NH₃⁹⁺ as an irregular planar cluster: a lower bound from the local energy of a combination of Slater functions

An electron moves around these fixed nuclei, with positions (x, y, z) in bohr:
  1: charge 7 at (0, 0, 0)
  2: charge 1 at (−0.15, −0.28, 0)
  3: charge 1 at (0.15, −0.43, 0)
  4: charge 1 at (0.44, −0.17, 0)
E is the ground-state energy. In atomic units, without the constant repulsion between the nuclei, H = −∇²/2 + V, where V is the sum over the nuclei of −(charge)/(distance from the nucleus). Write Δ for ∇².
A variational calculation with many Gaussians gives E ≈ −31.969 (computed). The task is to prove a lower bound without a basis set.

Terms that are alike share a coefficient, and are written as sums:
  Σ is over all the nuclei
  Σ_A is over nucleus 1
  Σ_B is over nucleus 2
  Σ_C is over nucleus 3
  Σ_D is over nucleus 4
  Σ_K is over the pair (1, 2), 0.32 apart
  Σ_L is over the pair (2, 3), 0.34 apart
  Σ_M is over the pair (3, 4), 0.39 apart
  Σ_N is over the pair (1, 3), 0.46 apart
  Σ_O is over the pair (1, 4), 0.47 apart
  Σ_U is over the triple (1, 3, 4)
Inside a sum, a, b and d are the electron's distances from the first, second and third nucleus. So |∇a| = 1 and Δa = 2/a, and c = ∇a·∇b is the cosine of the angle between the directions to the two nuclei. Also r² = x² + y² + z².

For a positive function P, which may have cusps but no kink across a surface, the local energy of φ = P is
  W = Hφ/φ = V − ΔP/(2P).
For any state ψ, integration by parts gives ⟨ψ|H − W|ψ⟩ = ∫|∇ψ − ψ∇φ/φ|²/2 ≥ 0, so E ≥ inf W (Barta's inequality). If P is a linear combination of fixed functions, W ≥ a given bound is one linear constraint on the coefficients for each point, so the best bound comes from linear programs, and needs no integrals. Only a few constraints are active. Adding a multiple of f to P changes W at the rate ((V − W)f − Δf/2)/P. The sum of these rates, weighted by the active constraints' Lagrange multipliers, is the rate at which the best bound starts to change, so it gives the coefficient's sign. The exception is an f that outgrows P far away, as a negative coefficient would then make P negative. Limits are for ε → 0⁺. Where W diverges, the constraint is that its leading coefficient is not negative, and the rates are those of that coefficient. The rates use the printed coefficients. Multipliers and optimized values are only computed. The multipliers add up to 1, apart from those where W diverges, and negligible ones are left out. “Proved” means that P > 0 and W ≥ the bound were verified for all configurations by interval arithmetic on boxes, with 1/r as a coordinate far away, and with each pole bounded through its coefficient. Proved bounds are rounded down, and the gaps and their percentages come from the bounds and E as printed.

Far away, W tends to −k²/2 if P falls off as exp(−kr), so the bound can only approach E if k ≤ √(−2E) ≈ 8.00. Start with equal orbitals on all the nuclei, P = Σ(exp(−6.9a)). At a nucleus, W has a pole with coefficient 6.9/P minus the charge. For one nucleus of each kind:
  nucleus 1: P ≈ 1.193, coefficient −1.216
  nucleus 2: P ≈ 1.226, coefficient 4.628
  nucleus 3: P ≈ 1.210, coefficient 4.702
  nucleus 4: P ≈ 1.123, coefficient 5.144
A negative pole leaves W unbounded below, so this gives no bound.

Each new term comes from a scan of simple ones, with exponents and constants sized from the variational calculation. Every candidate in turn is added, with all the coefficients roughly optimized, and is set aside if that fails or makes them very large. One of the rest is picked by how close its bound comes to the computed E, with a penalty for a long formula. The other candidates shown are sampled afterwards, favouring those that gain, but leaving out any that beat it or nearly tie. Pairs of the candidates shown are tried too, though some may be skipped. A pair is kept only if it looks clearly better than those tried that include the term picked and have no tiny coefficient. The search also tries dropping a term that it added earlier. These tries are reported only when they are adopted.

Round 1. About 180 candidates are tried for a term βf, including these:
  f = Σ_A(exp(−10a)), Δf = Σ_A((100 − 20/a) exp(−10a)).
  f = Σ_N((a + b)² exp(−3.45a − 3.45b)), Δf = Σ_N((4(a + b)/a − 6.9(a + b)²/a + 4(a + b)/b − 6.9(a + b)²/b + 4(1 + c) − 27.6(1 + c)(a + b) + 23.805(1 + c)(a + b)²) exp(−3.45a − 3.45b)). It outgrows P far away, so β ≥ 0.
  f = Σ_M(ab exp(−3.45a − 3.45b)), Δf = Σ_M((2a/b + 2b/a − 6.9a(2 + c) − 6.9b(2 + c) + 2c + 23.805ab(1 + c)) exp(−3.45a − 3.45b)). It outgrows P far away, so β ≥ 0.
  f = Σ_N((b² − a²) exp(−10b)), Δf = Σ_N((20a²/b − 60b − 100a² + 40ac + 100b²) exp(−10b)).
  f = Σ_L((a + b)² exp(−3.45a − 3.45b)), Δf = Σ_L((4(a + b)/a − 6.9(a + b)²/a + 4(a + b)/b − 6.9(a + b)²/b + 4(1 + c) − 27.6(1 + c)(a + b) + 23.805(1 + c)(a + b)²) exp(−3.45a − 3.45b)). It outgrows P far away, so β ≥ 0.
  f = Σ_O((a − b) exp(−6.9a)), Δf = Σ_O((2/a − 13.8(a − b)/a − 2/b + 13.8(c − 1) + 47.61(a − b)) exp(−6.9a)).
With all the coefficients optimized again:
  f | best β | bound
  Σ_A(exp(−10a)) | 3.3 | −43
  Σ_N((a + b)² exp(−3.45a − 3.45b)) | no bound
  Σ_M(ab exp(−3.45a − 3.45b)) | no bound
  Σ_N((b² − a²) exp(−10b)) | −95 | −171
  Σ_L((a + b)² exp(−3.45a − 3.45b)) | no bound
  Σ_O((a − b) exp(−6.9a)) | −1.5 | −51
Keep Σ_A(exp(−10a)), so that P = Σ(exp(−6.9a)) + β Σ_A(exp(−10a)).
With β = 3, E ≥ −43.2 is proved, which leaves a gap of 11 to the computed E.
At the optimum, the active constraint is:
  (1) (0.09, −0.15, 0), 0.17 from nucleus 1: multiplier 1

Round 2. About 180 candidates are tried for a term γf, including these:
  f = Σ_K(ab exp(−3.45a − 3.45b)), Δf = Σ_K((2a/b + 2b/a − 6.9a(2 + c) − 6.9b(2 + c) + 2c + 23.805ab(1 + c)) exp(−3.45a − 3.45b)). It outgrows P far away, so γ ≥ 0.
  f = Σ_N((b² − a²) exp(−10b)).
  f = Σ_C(a exp(−6.9a)), Δf = Σ_C((2/a − 27.6 + 47.61a) exp(−6.9a)). It outgrows P far away, so γ ≥ 0.
  f = exp(−6.9√(0.03 + r²)), Δf = (47.61r²/(0.03 + r²) + 6.9r²/((0.03 + r²)√(0.03 + r²)) − 20.7/√(0.03 + r²)) exp(−6.9√(0.03 + r²)).
With all the coefficients optimized again:
  f | rate at (1) | best γ | bound
  Σ_K(ab exp(−3.45a − 3.45b)) | −0.0019 | no gain (meaning under about 1% of what is left to gain)
  Σ_N((b² − a²) exp(−10b)) | 0.38 | 2.8 | −42.2
  Σ_C(a exp(−6.9a)) | 0.17 | 5.6 | −42.5
  exp(−6.9√(0.03 + r²)) | 2.4 | 14 | −36.3
Keep exp(−6.9√(0.03 + r²)), so that P = Σ(exp(−6.9a)) + β Σ_A(exp(−10a)) + γ exp(−6.9√(0.03 + r²)).
With γ = 14 and β = 11.4, E ≥ −36.4 is proved, which leaves a gap of 4.4.
At the optimum, the active constraints are:
  (1) (0.04, −0.23, 0), 0.20 from nucleus 2: multiplier 0.9
  (2) (0, −0.04, 0), 0.040 from nucleus 1: multiplier 0.1

Round 3. About 180 candidates are tried for a term δf, including these:
  f = Σ_B(exp(−6.9a)), Δf = Σ_B((47.61 − 13.8/a) exp(−6.9a)).
  f = Σ_L((b² − a²) exp(−10b)), Δf = Σ_L((20a²/b − 60b − 100a² + 40ac + 100b²) exp(−10b)).
  f = Σ_M((a + b) exp(−3.45a − 3.45b)), Δf = Σ_M((2/a − 6.9(a + b)/a + 2/b − 6.9(a + b)/b − 13.8(1 + c) + 23.805(1 + c)(a + b)) exp(−3.45a − 3.45b)). It outgrows P far away, so δ ≥ 0.
  f = Σ_C(a exp(−6.9a)). It outgrows P far away, so δ ≥ 0.
  f = Σ_L(a² exp(−6.9b)), Δf = Σ_L((6 − 13.8a²/b + 47.61a² − 27.6ac) exp(−6.9b)). It outgrows P far away, so δ ≥ 0.
  f = y exp(−6.9√(0.1 + r²))/(0.1 + r²), Δf = (−34.5y/((0.1 + r²)√(0.1 + r²)) − 10y/(0.1 + r²)² + 47.61r²y/(0.1 + r²)² + 34.5r²y/((0.1 + r²)²√(0.1 + r²)) + 8r²y/(0.1 + r²)³) exp(−6.9√(0.1 + r²)).
With all the coefficients optimized again:
  f | rates at (1), (2) | weighted sum | best δ | bound
  Σ_B(exp(−6.9a)) | 0.40, −1.6 | 0.2 | no gain
  Σ_L((b² − a²) exp(−10b)) | 0.15, −0.014 | 0.13 | 4.0 | −36.0
  Σ_M((a + b) exp(−3.45a − 3.45b)) | 0.11, −0.48 | 0.051 | no gain
  Σ_C(a exp(−6.9a)) | 0.15, −0.26 | 0.11 | 2.0 | −36.2
  Σ_L(a² exp(−6.9b)) | −0.20, −0.057 | −0.19 | no gain
  y exp(−6.9√(0.1 + r²))/(0.1 + r²) | −1.0, 0.16 | −0.88 | −3.9 | −34.2
Keep y exp(−6.9√(0.1 + r²))/(0.1 + r²), so that P = Σ(exp(−6.9a)) + β Σ_A(exp(−10a)) + γ exp(−6.9√(0.03 + r²)) + δy exp(−6.9√(0.1 + r²))/(0.1 + r²).
With δ = −4, γ = 19 and β = 16.6, E ≥ −34.3 is proved, which leaves a gap of 2.3.
At the optimum, the active constraints are:
  (1) (0.2, −0.22, 0), 0.22 from nucleus 3: multiplier 0.6
  (2) (0.04, 0.25, 0), 0.25 from nucleus 1: multiplier 0.24
  (3) (0, −0.05, 0), 0.050 from nucleus 1: multiplier 0.16

Round 4. So far k = 6.9. Try other values in P = Σ(exp(−ka)) + β Σ_A(exp(−10a)) + γ exp(−k√(0.03 + r²)) + δy exp(−k√(0.1 + r²))/(0.1 + r²), optimizing the coefficients for each:
  k = 5.7: set aside (meaning that the optimization failed, or made a coefficient far larger)
  k = 6.3: set aside
  k = 6.9: −34.18
  k = 7.5: −35.06
  k = 7.9: −35.93
So k stays at 6.9.

Round 5. About 180 candidates are tried for a term ηf, including these:
  f = Σ_M(exp(−6.9a)/(0.5 + b)), Δf = Σ_M((−13.8/(a(0.5 + b)) + 47.61/(0.5 + b) − 2/(b(0.5 + b)²) + 13.8c/(0.5 + b)² + 2/(0.5 + b)³) exp(−6.9a)).
  f = y² exp(−10√(0.03 + r²)), Δf = (2 + 100r²y²/(0.03 + r²) + 10r²y²/((0.03 + r²)√(0.03 + r²)) − 70y²/√(0.03 + r²)) exp(−10√(0.03 + r²)).
  f = Σ_M(exp(−6.9b)/(0.2 + a)), Δf = Σ_M((−13.8/(b(0.2 + a)) + 47.61/(0.2 + a) − 2/(a(0.2 + a)²) + 13.8c/(0.2 + a)² + 2/(0.2 + a)³) exp(−6.9b)).
  f = Σ_C(a exp(−20a)), Δf = Σ_C((2/a − 80 + 400a) exp(−20a)).
  f = Σ_D(a³ exp(−6.9a)), Δf = Σ_D((12a − 55.2a² + 47.61a³) exp(−6.9a)). It outgrows P far away, so η ≥ 0.
  f = Σ_U((a + b + d) exp(−2.3a − 2.3b − 2.3d)). It outgrows P far away, so η ≥ 0.
  f = Σ_N(exp(−5.52a − 1.38b)), Δf = Σ_N((−11.04/a − 2.76/b + 1.9044(17 + 8c)) exp(−5.52a − 1.38b)).
With all the coefficients optimized again:
  f | rates at (1), (2), (3) | weighted sum | best η | bound
  Σ_M(exp(−6.9a)/(0.5 + b)) | 1.3, −0.039, −0.46 | 0.70 | 0.15 | −34.13
  y² exp(−10√(0.03 + r²)) | 0.014, 0.046, −0.0080 | 0.018 | 15 | −33.98
  Σ_M(exp(−6.9b)/(0.2 + a)) | 2.0, −0.098, −0.54 | 1.1 | no gain
  Σ_C(a exp(−20a)) | −0.031, −0.000030, −0.0015 | −0.019 | −9.3 | −34.06
  Σ_D(a³ exp(−6.9a)) | −0.0093, 0.0077, −0.026 | −0.0079 | no gain
  Σ_U((a + b + d) exp(−2.3a − 2.3b − 2.3d)) | 0.42, 0.059, −0.56 | 0.18 | 0.67 | −34.12
  Σ_N(exp(−5.52a − 1.38b)) | 0.50, 0.053, −0.24 | 0.27 | 5.1 | −33.78
Keep Σ_N(exp(−5.52a − 1.38b)), so that P = Σ(exp(−6.9a)) + β Σ_A(exp(−10a)) + γ exp(−6.9√(0.03 + r²)) + δy exp(−6.9√(0.1 + r²))/(0.1 + r²) + η Σ_N(exp(−5.52a − 1.38b)).
With η = 5, δ = −2, γ = 11.4 and β = 12, E ≥ −33.82 is proved, which leaves a gap of 1.9.

In all, P = Σ(exp(−6.9a)) + 12 Σ_A(exp(−10a)) + 11.4 exp(−6.9√(0.03 + r²)) − 2y exp(−6.9√(0.1 + r²))/(0.1 + r²) + 5 Σ_N(exp(−5.52a − 1.38b))
gives E ≥ −33.82. The gap is 5.8% of the binding energy, −E.